Ising chain, with J₁, J₂, J₃, J₄ and h

An infinite chain has spins σ = ±1. The energy is the sum over i of w = J₁σᵢ₋₁σᵢ + J₂σᵢ₋₂σᵢ + J₃σᵢ₋₃σᵢ + J₄σᵢ₋₄σᵢ − hσᵢ. Bound the least energy per site, E₀, over all sequences, for (J₁, J₂, J₃, J₄, h) = (1, −8, 3, 7, 7), (−2, 1, 2, 2, 1) and (1, 2, 2, 2, 2).

A sequence is a walk v → v′ on 16 states, the last four symbols, and w(x) is the cost of appending x. For any function u, u(v′) − u(v) telescopes, so E₀ ≥ min [w + u(v′) − u(v)] over all steps. Any cycle's mean cost is an upper bound, and the best u reaches the minimum mean cycle.

For (1, −8, 3, 7, 7), no step is cheaper than appending + to −−+−, so E₀ ≥ −1 − 8 − 3 − 7 − 7 = −26.

v | w(+) | w(−)
++++ | −4 | 4
+++− | −6 | 6
++−+ | 12 | −12
++−− | 10 | −10
+−++ | −10 | 10
+−+− | −12 | 12
+−−+ | 6 | −6
+−−− | 4 | −4
−+++ | −18 | 18
−++− | −20 | 20
−+−+ | −2 | 2
−+−− | −4 | 4
−−++ | −24 | 24
−−+− | −26 | 26
−−−+ | −8 | 8
−−−− | −10 | 10

Write the state as abde. A linear program finds the best polynomial u of each degree.
Karp's algorithm finds the cycle (++++−+−), which gives E₀ ≤ −8. Gaps are relative to the full range of the energy per site, from the minimum to the maximum mean cycle, 23.
Degree 1, 4 coefficients: u = (a + 7b)/2 gives E₀ ≥ −19, a gap of 48%.
Degree 2, 10 coefficients: u = (19a + 35b + 35d + 35e + 39ad − 12ae + 41be)/10 gives E₀ ≥ −44/5, a gap of 3.5%.
Degree 3, 14 coefficients: u = (6a + 8b + 6d + 7e − 3ab + 8ad − 2ae − bd + 7be + abd)/2 gives E₀ ≥ −8. Then no excess Δ = w + u(v′) − u(v) + 8 is negative:

v | u | Δ(+) | Δ(−)
++++ | 37/2 | 4 | 0
+++− | 13/2 | 0 | 0
++−+ | 9/2 | 22 | 0
++−− | −15/2 | 18 | 0
+−++ | 13/2 | 0 | 4
+−+− | 17/2 | 0 | 8
+−−+ | −15/2 | 14 | 0
+−−− | −11/2 | 10 | 0
−+++ | 17/2 | 0 | 24
−++− | −15/2 | 0 | 28
−+−+ | 25/2 | 0 | 6
−+−− | −7/2 | 0 | 10
−−++ | −15/2 | 0 | 32
−−+− | −19/2 | 4 | 40
−−−+ | −15/2 | 0 | 14
−−−− | −19/2 | 0 | 18

Δ vanishes along +−+− → −+−+ → +−++ → −+++ → ++++ → +++− → ++−+ → +−+−, which repeats (++++−+−), so E₀ = (3J₂ − J₁ − J₃ − J₄ − 3h)/7 = −8. Other cycles, such as (++++−−−−), have no excess either. In all, 13 steps on 12 states lie on such cycles. The largest eigenvalue of their adjacency matrix is the root 1.0970 of x⁸ − x − 1, whose logarithm, 0.093, is the residual entropy per site. Now vary J₃ alone. As E₀ is concave, certificates at the crossings and limits (not shown) prove the whole table.

a ground state | E₀ | range
(+) | J₃ − 7 | J₃ ≤ −1
(++−+−) | (J₃ − 39)/5 | −1 ≤ J₃ ≤ 2/3
(++++−+−) | (−53 − J₃)/7 | 2/3 ≤ J₃ ≤ 3
(++++−−−−) | (−13 − J₃)/2 | 3 ≤ J₃ ≤ 9
(+−) | −2 − J₃ | J₃ ≥ 9

For (−2, 1, 2, 2, 1), no step is cheaper than appending + to −−−+, so E₀ ≥ −2 − 1 − 2 − 2 − 1 = −8.

v | w(+) | w(−)
++++ | 2 | −2
+++− | 6 | −6
++−+ | 0 | 0
++−− | 4 | −4
+−++ | −2 | 2
+−+− | 2 | −2
+−−+ | −4 | 4
+−−− | 0 | 0
−+++ | −2 | 2
−++− | 2 | −2
−+−+ | −4 | 4
−+−− | 0 | 0
−−++ | −6 | 6
−−+− | −2 | 2
−−−+ | −8 | 8
−−−− | −4 | 4

Karp's algorithm finds the cycle (++++−−−), which gives E₀ ≤ −4. Gaps are relative to the full range, 8.
Degree 1, 4 coefficients: u = d/2 gives E₀ ≥ −7, a gap of 38%.
Degree 2, 10 coefficients: u = (a + b + d + e − 3ad + be)/2 gives E₀ ≥ −4. Then no excess Δ = w + u(v′) − u(v) + 4 is negative:

v | u | Δ(+) | Δ(−)
++++ | 1 | 6 | 0
+++− | −1 | 14 | 0
++−+ | 3 | 0 | 0
++−− | 1 | 8 | 0
+−++ | −1 | 6 | 8
+−+− | −1 | 6 | 0
+−−+ | 1 | 0 | 8
+−−− | 1 | 0 | 0
−+++ | 3 | 0 | 2
−++− | 1 | 8 | 2
−+−+ | −1 | 0 | 8
−+−− | −3 | 8 | 8
−−++ | 1 | 0 | 10
−−+− | 1 | 0 | 2
−−−+ | −3 | 0 | 16
−−−− | −3 | 0 | 8

Δ vanishes along +−−− → −−−+ → −−++ → −+++ → ++++ → +++− → ++−− → +−−−, which repeats (++++−−−), so E₀ = (3J₁ − J₂ − 5J₃ − 5J₄ − h)/7 = −4. Other cycles, such as (++++−−−−), have no excess either. In all, 9 steps on 8 states lie on such cycles. The largest eigenvalue of their adjacency matrix is the root 1.0970 of x⁸ − x − 1, whose logarithm, 0.093, is the residual entropy per site. Now vary J₄ alone.

a ground state | E₀ | range
(++−−) | J₄ − 1 | J₄ ≤ −7/4
(+++−−) | (J₄ − 12)/5 | −7/4 ≤ J₄ ≤ −9/8
(+++−−−) | (−9 − J₄)/3 | −9/8 ≤ J₄ ≤ 9/8
(++++−−−) | (−18 − 5J₄)/7 | 9/8 ≤ J₄ ≤ 2
(++++−−−−) | −2 − J₄ | J₄ ≥ 2

For (1, 2, 2, 2, 2), no step is cheaper than appending + to −−−−, so E₀ ≥ −1 − 2 − 2 − 2 − 2 = −9.

v | w(+) | w(−)
++++ | 5 | −5
+++− | 3 | −3
++−+ | 1 | −1
++−− | −1 | 1
+−++ | 1 | −1
+−+− | −1 | 1
+−−+ | −3 | 3
+−−− | −5 | 5
−+++ | 1 | −1
−++− | −1 | 1
−+−+ | −3 | 3
−+−− | −5 | 5
−−++ | −3 | 3
−−+− | −5 | 5
−−−+ | −7 | 7
−−−− | −9 | 9

Karp's algorithm finds the cycle (+++−−−), which gives E₀ ≤ −3. Gaps are relative to the full range, 12.
Degree 1, 4 coefficients: u = e gives E₀ ≥ −7, a gap of 33%.
Degree 2, 10 coefficients: u = b + d + e − ad − ae − be gives E₀ ≥ −3. Then no excess Δ = w + u(v′) − u(v) + 3 is negative:

v | u | Δ(+) | Δ(−)
++++ | 0 | 8 | 0
+++− | 2 | 4 | 0
++−+ | 0 | 4 | 0
++−− | 2 | 0 | 0
+−++ | 0 | 8 | 4
+−+− | −2 | 4 | 4
+−−+ | 0 | 4 | 4
+−−− | −2 | 0 | 4
−+++ | 4 | 0 | 0
−++− | 2 | 0 | 4
−+−+ | 0 | 0 | 4
−+−− | −2 | 0 | 8
−−++ | 4 | 0 | 4
−−+− | −2 | 0 | 8
−−−+ | 0 | 0 | 8
−−−− | −6 | 0 | 12

Δ vanishes along +−−− → −−−+ → −−++ → −+++ → +++− → ++−− → +−−−, which repeats (+++−−−), so E₀ = (J₁ − J₂ − 3J₃ − J₄)/3 = −3. Other cycles, such as (++++−−−), have no excess either. In all, 8 steps on 7 states lie on such cycles. The largest eigenvalue of their adjacency matrix is the root 1.1128 of x⁷ − x − 1, whose logarithm, 0.107, is the residual entropy per site. Now vary J₄ alone.

a ground state | E₀ | range
(++−−) | J₄ − 2 | J₄ ≤ −3/4
(+++−−) | (J₄ − 13)/5 | −3/4 ≤ J₄ ≤ 1/2
(+++−−−) | (−7 − J₄)/3 | 1/2 ≤ J₄ ≤ 2
(++++−−−) | (−11 − 5J₄)/7 | 2 ≤ J₄ ≤ 15/4
(++++−−−−) | (−1 − 2J₄)/2 | J₄ ≥ 15/4